Ground state of 17 particles with the Yukawa repulsion exp(−0.5r)/r in a 3D harmonic trap

17 identical classical particles move in 3 dimensions, each with the energy U = ρ²/2 at distance ρ from the centre. Each of the 136 pairs adds v = exp(−0.5r)/r, with r the straight-line distance. Enclose the lowest energy E₀ over all configurations.

Bounds, including the cost of any other n, are rounded outwards (lower ones down, upper ones up). Gaps come from the printed bounds.

The tangent in r² at r = 2.27 gives v ≥ 0.29274 − 0.029334r² (rounded outwards). As Σ_pairs r² ≤ 17 Σρ², each particle is left with U − 0.498678ρ² ≥ 0, and E₀ ≥ 39.81.

The best of 600 numerical descents (point group T), with its particles grouped by ρ, and with distances and energies from the unrounded positions:
particles | ρ | nearest r | ΣU | Σv within
1 | 0 | 1.679 | 0 | 0
16 | 1.68 to 1.7 | 1.41 to 1.56 | 22.9915 | 19.3174
Pairs between rows add 4.0439. The total, verified and rounded up, gives E₀ ≤ 46.353.

Let K(x, x′) = Σ_m K_m(ρ, ρ′) P_m(cos γ), with Legendre polynomials of the angle γ at the centre. If each K_m is a positive semidefinite form in a few functions of ρ, then Σ_ij K, with i = j included, is a sum of squares. Subtracting it and sharing the one-body terms among the pairs gives E₀ ≥ 136 min [v − 2K(x, x′) + W(x) + W(x′)] with W = [U − K(x, x)]/16. With functions adapted to the trial configuration above, a semidefinite program picks K at sampled positions, and the minimum is then bounded rigorously on small cells, and far out by the growth of U. Its dual, the relaxed optimum, is a pair distribution that no configuration need have. The table gives its (uncertified) particle count and mean ρ in zones cut midway between the rows above. Gaps are relative to 17a|v′(a)| = 10.2, with a = 1.41 the median nearest distance.
functions for m = 0, 1, … | relaxed optimum | lower bound | gap | seconds
3 1 1 | 0.79 at 0.32, 16.21 at 1.58 | 42.52 | 38% | 5.8
3 2 1 1 1 | 0.01 at 0.37, 16.99 at 1.58 | 45.18 | 12% | 5.7
4 3 2 2 1 1 1 | 1.03 at 0.07, 15.97 at 1.69 | 46.252 | 0.99% | 5.1
5 4 3 3 2 2 1 1 | 1.01 at 0.01, 15.99 at 1.69 | 46.276 | 0.75% | 6.0
6 4 4 3 3 2 2 2 1 1 1 0 1 | 1 at ≈0, 16 at 1.7 | 46.293 | 0.59% | 7.9

A harmonic costs nothing on a thin shell where its own sum vanishes. On the trial's largest row, the unrounded angles give Σ_ij P_m(cos γ) = 0, 0, 0.25, 0.1, 0, 11.87, 68.84, 13.85, 5.17, 2.58, 0.91, 31.63 for m = 1 to 12. Of the best kernel's gap of 0.060 (with shares from unrounded values), 31% is the trial's Σ_ij K, led by m = 3 (20%), m = 9 (7%) and m = 4 (4%). Passing from sampled positions to whole cells loses 7%, and the rest is pairs above the minimum.

The number n of particles with ρ < 0.8125 is 1 in the trial and 1 in the best kernel's relaxed optimum. Once n is fixed, pairs with two, one or no particles there can have separate minima. For n = 1 a new kernel gives 16 × 0.3425491 + 120 × 0.3401106 ≥ 46.294. One more kernel is made for n = 0 and one for n = 2 to 17 together (24 s in all), and each n takes the best bound from any kernel, the earlier ones included:
n | E, at least
0 | 46.492
1 | 46.294
2 | 46.453
3 | 46.630
4 to 17 | 46.803
Every ground state thus has n = 1, and any other n costs at least 0.1 more. In all, 46.294 ≤ E₀ ≤ 46.353, a gap of 0.58% against the tangent's 64%.